A Delsarte–Yudin test of a regular simplex with 17 vertices with all antipodes as a ground state of exp(−2r)/r on S¹⁵

N = 34 classical particles lie on the unit sphere in ℝ¹⁶, and r is the chord between two. The energy E sums exp(−2r)/r over all 561 pairs, and E₀ is its minimum. The candidate is the vectors in ℝ¹⁷ with 1 entry 16 and 16 entries −1, normalized, in the hyperplane of zero sum, together with their negatives.

Bounds are rounded outwards (lower ones down, upper ones up). Unlike other decimals, differences from a bound (also as percentages) use its printed value.

Each has squared length 272. Moving j of the positive entries, in C(1, j) C(16, j) ways, lowers the dot product by 289j, so the inner product of the unit vectors is 1 − (17/16)j. The negatives repeat each count with the opposite sign.

Write exp(−2r)/r as f(t), with t = x·y = 1 − r²/2. The zonal polynomials of S¹⁵ are P₁ = t, P₂ = (16t² − 1)/15, P₃ = (6t³ − t)/5, P₄ = (120t⁴ − 36t² + 1)/85, … Decimals are calculated from unrounded values, and then rounded.
t | partners n | f | P₂ | P₃ | P₄
−1 | 1 | 0.009157819 | 1 | −1 | 1
−1/16 | 16 | 0.03716597 | −1/16 | 25/2048 | 83/8192
1/16 | 16 | 0.04722097 | −1/16 | −25/2048 | 83/8192
So E/N = ½ Σ n f = 0.6796744. The candidate's structure factors S_k = 1 + Σ n P_k are S₁ = 0, S₂ = 0, S₃ = 0, S₄ = 595/256, so it's a 3-design. Any configuration's S_k are sums of squares, and for h = Σ c_k P_k,
2E/N = 34c₀ − h(1) + Σ n (f − h) + Σ_(k≥1) c_k S_k.
A bound needs h ≤ f and c₁, c₂, … ≥ 0.

Interpolating f at its own −1, −1/16, −1/16, 1/16, 1/16 gives Newton coefficients 0.009157819, 0.02987536, 0.04117951, 0.05128645, 0.05751407, and h = 0.04878272 + 0.09873355 P₁ + 0.1120322 P₂ + 0.09366263 P₃ + 0.04073913 P₄. It proves E₀/N ≥ 0.63233, and misses the candidate by (c₄S₄)/2 ≈ 0.0473.

In an ideal 3-design, the 33 partners would have Σt = −1, Σt² = 9/8, Σt³ = −1. Gauss quadrature puts them at the roots of 136t² + 120t − 1, that is at −0.8906, 0.0083, with weights 1.42, 31.58. Let h touch f nearby. The divided differences of f at −6/7, −6/7, 0, 0 are
order 0: 0.01099198, 0.01099198, 0.04179407, 0.04179407
order 1: 0.01436629, 0.03593578, 0.08000278
order 2: 0.0251644, 0.0514115
order 3: 0.03062162
Newton's products expand as
t + 6/7 = 6/7 + P₁
(t + 6/7)² = 625/784 + (12/7) P₁ + (15/16) P₂
(t + 6/7)²t = 3/28 + (265/294) P₁ + (45/28) P₂ + (5/6) P₃
So h = 0.04664774 + 0.08510639 P₁ + 0.07280494 P₂ + 0.02551802 P₃. The slack f − h = (t + 6/7)²t² f⁽⁴⁾(ξ)/24 is nonnegative, like every derivative of f. Hence E₀/N ≥ (34c₀ − h(1))/2 ≈ (34 × 0.04664774 − 0.2300771)/2, and
0.67797 ≤ E₀/N ≤ 0.67968.

These bounds differ by 0.00171, which is 1.2% of the 0.142 saved over random positions. Of the slack, 9.7% comes from t = −1, 35.8% from t = −1/16 and 54.5% from t = 1/16. The best of 100 numerical descents has the candidate's energy, to 0.01% of the gap, so its optimality is left open here.

Lower degrees give 0.651 (degree 1, contacts at −0.03) and 0.6762 (degree 2, contacts at −1, 0.004).